Casimir inequalities for a spin-(3/2, ½) Heisenberg strip with two sites and one pentagon per cell

Each cell n ∈ ℤ has spins aₙ and bₙ of lengths 3/2 and ½ (ħ = 1), and

H = Σₙ [aₙ·bₙ + aₙ·aₙ₊₁ + bₙ·bₙ₊₂].

Bound the ground-state energy per cell, e, in exact rationals by adding angular momenta.

Bounds and percentage ranges are rounded outwards (lower ends down, upper ends up), but a fraction's decimal after ≈ is rounded to the nearest. The gap and percentages come from the printed bounds.

Averaged over n, let x = ⟨aₙ·bₙ⟩, y = ⟨aₙ·aₙ₊₁⟩ and z = ⟨bₙ·bₙ₊₂⟩, so that e = x + y + z. A block here is two groups of spins, with one coupling inside each and one between them. The pairs in a group of total length A add up to [A(A + 1) − Σs(s + 1)]/2, and groups of lengths A ≥ B have a scalar product in [−B(A + 1), AB]. A block's lowest level, averaged over its images under the lattice's symmetries, is a linear inequality on the means, and a linear program combines these.

Single bonds give x ≥ −5/4, y ≥ −15/4 and z ≥ −3/4, so e ≥ −5/4 − 15/4 − 3/4 = −23/4 = −5.75.

Blocks of three spins:
- b₃·(b₁ + a₃) ≥ −½×(2 + 1), so x + z ≥ −3/2 (the last optimum had −2).
- a₂·(a₁ + a₃) ≥ −3/2×(3 + 1), so y ≥ −3 (was −15/4).
Then e = (x + z) + y ≥ −3/2 − 3 = −9/2 = −4.5. An optimal point is x = −5/4, y = −3, z = −1/4.

Blocks of four spins:
- a₂·(a₁ + b₂ + a₃) ≥ −3/2×(7/2 + 1), so x + 2y ≥ −27/4 (was −29/4).
- b₃·(b₁ + a₃ + b₅) ≥ −½×(5/2 + 1), so x + 2z ≥ −7/4.
Then e = (1/2)(x + 2y) + (1/2)(x + 2z) ≥ −27/8 − 7/8 = −17/4 = −4.25. An optimal point is x = −3/4, y = −3, z = −1/2. Such blocks of five or six gain nothing in x, y and z alone.

Bring in the uncoupled p = ⟨aₙ·bₙ₊₁ + bₙ·aₙ₊₁⟩/2, which must cancel in the end:
- With a₂ + b₂ of length 1 or 2, (a₁ + a₃)·(a₂ + b₂) + 2 a₂·b₂ is at least −4 − 5/2 = −13/2 or −8 + 3/2 = −13/2, so x + y + p ≥ −13/4.
- b₃·(b₁ + b₅) ≥ −½×(1 + 1), so z ≥ −1/2.
- With b₁ + b₃ of length 0 or 1, −2 a₂·(b₁ + b₃) + 3 b₁·b₃ is at least 0 − 9/4 = −9/4 or −3 + 3/4 = −9/4, so 3z − 4p ≥ −9/4.
Then e = (x + y + p) + (1/4)z + (1/4)(3z − 4p) ≥ −13/4 − 1/8 − 9/16 = −63/16 = −3.9375. An optimal point is x = −3/4, y = −43/16, z = −1/2, p = 3/16.

Bring in the uncoupled q = ⟨aₙ·bₙ₊₂ + bₙ·aₙ₊₂⟩/2 and r = ⟨aₙ·aₙ₊₂⟩, which must cancel in the end:
- With a₁ + b₂ + a₃ of length ½, 3/2, 5/2 or 7/2, 7 a₂·(a₁ + b₂ + a₃) + 3 (a₁·b₂ + a₁·a₃ + b₂·a₃) is at least −35/4 − 45/4 = −20, −105/4 − 27/4 = −33, −147/4 + 3/4 = −36 or −189/4 + 45/4 = −36, so 7x + 14y + 6p + 3r ≥ −36.
- With a₁ + a₃ and a₂ + b₂ of lengths (0, 1), (0, 2), (1, 1), (1, 2), (2, 1), (2, 2), (3, 1) or (3, 2), 3 (a₁ + a₃)·(a₂ + b₂) + a₁·a₃ + 6 a₂·b₂ is at least −45/4, 3/4, −65/4, −29/4, −69/4, −57/4, −69/4 or −69/4, so 6x + 6y + 6p + r ≥ −69/4.
- With b₁ + b₃ of length 0 or 1, (a₁ + a₃)·(b₁ + b₃) + 4 b₁·b₃ is at least 0 − 3 = −3 or −4 + 1 = −3, so x + 2z + q ≥ −3/2.
- With a₁ + b₁ of length 1 or 2, −4 a₃·(a₁ + b₁) + 3 a₁·b₁ is at least −6 − 15/4 = −39/4 or −12 + 9/4 = −39/4, so 3x − 4q − 4r ≥ −39/4.
Then e = (1/20)(7x + 14y + 6p + 3r) + (1/20)(6x + 6y + 6p + r) + (1/5)(x + 2z + q) + (1/20)(3x − 4q − 4r) + (3/20)z + (3/20)(3z − 4p) ≥ −9/5 − 69/80 − 3/10 − 39/80 − 3/40 − 27/80 = −309/80 = −3.8625. An optimal point is x = −13/20, y = −217/80, z = −1/2, p = 3/16, q = 3/20, r = 9/5.

All two-group blocks of up to six among nine consecutive spins (ordered a₁, b₁, a₂, …), with 13 unknowns, give e ≥ −23/6 ≈ −3.8333 from 6 inequalities, a separate certificate that is not printed. The uncoupled p, q and r were picked with hindsight, by trying subsets of the means in this program's certificate.

From above, take products of blocks in which two groups at full length are coupled to their least total spin. The projection theorem gives the moments, and a bond between blocks has their product. Periods of 1, 2, 3 and 4 cells were searched.
- Single spins, repeated every two cells: point a₁, b₂ up and b₁, a₂ down. Then x = −3/4, y = −9/4 and z = 1/4, so e ≤ −11/4 = −2.75.
- Pairs, repeated every four cells: couple a₃ with b₃ to total spin 1, pointing up, so that ⟨a₃·b₃⟩ = −5/4, ⟨aᶻ₃⟩ = 5/4 and ⟨bᶻ₃⟩ = −1/4; likewise a₄ with b₄, pointing down; point a₁, b₂ up and b₁, a₂ down. Then x = (−2×3/4 − 2×5/4)/4 = −1, y = (−9/4 − 2×15/8 − 25/16)/4 = −121/64 and z = 1/8, so e ≤ −177/64 ≈ −2.7656.
- Up to five spins, repeated every four cells: couple a₂ with b₂ to total spin 1, pointing down, so that ⟨a₂·b₂⟩ = −5/4, ⟨aᶻ₂⟩ = −5/4 and ⟨bᶻ₂⟩ = 1/4; couple a₃ + b₄ + a₅ (spin 7/2) with b₃ + a₄ (spin 2) to total spin 3/2, pointing up, so that, for example, ⟨b₃·b₄⟩ = −9/28, ⟨a₃·b₃⟩ = −27/28, ⟨a₃·a₄⟩ = −81/28, ⟨bᶻ₄⟩ = 27/70, ⟨aᶻ₃⟩ = 81/70, ⟨bᶻ₃⟩ = −3/10 and ⟨aᶻ₄⟩ = −9/10; point b₁ down. Then x = (−81/140 − 5/4 − 2×27/28)/4 = −263/280, y = (−2×81/56 − 2×81/28)/4 = −243/112 and z = (2×3/20 + 2×27/280)/4 = 69/560, so e ≤ −209/70 ≈ −2.9857.

Numerically, weighted clusters of 9 spins certify e ≥ −3.788 (0.3 s for the best cluster tried), and a matrix-product state of bond dimension 32 certifies e ≤ −3.546 (2 s). The gap between the rational bounds −23/6 (from all two-group blocks) and −209/70 is 0.848, about 24% of |e| ≈ 3.546. By the numerical bounds, the rational lower bound's own error is 5 to 34% of that gap.

The matrix-product state has x = −1.145, y = −2.515, z = 0.113, p = 0.627, q = −0.434 and r = 1.519 (uncertified). Its excess over −309/80, which includes its own error, is the sum of each inequality's slack times its multiplier:

inequality | slack | multiplier | product
7x + 14y + 6p + 3r ≥ −36 | 1.094 | 1/20 | 0.055
6x + 6y + 6p + r ≥ −69/4 | 0.571 | 1/20 | 0.029
x + 2z + q ≥ −3/2 | 0.147 | 1/5 | 0.029
3x − 4q − 4r ≥ −39/4 | 1.975 | 1/20 | 0.099
z ≥ −1/2 | 0.613 | 3/20 | 0.092
3z − 4p ≥ −9/4 | 0.081 | 3/20 | 0.012

These products, from the rounded means, add up to 0.316.

With coupling J on the z bonds, e = x + y + Jz. Leaving out the uncoupled pairs, the inequalities above give:

J | optimal x, y, z | e ≥
0 to 1 | −5/4, −11/4, −1/4 | −4 − (1/4)J
1 to 4 | −3/4, −3, −1/2 | −15/4 − (1/2)J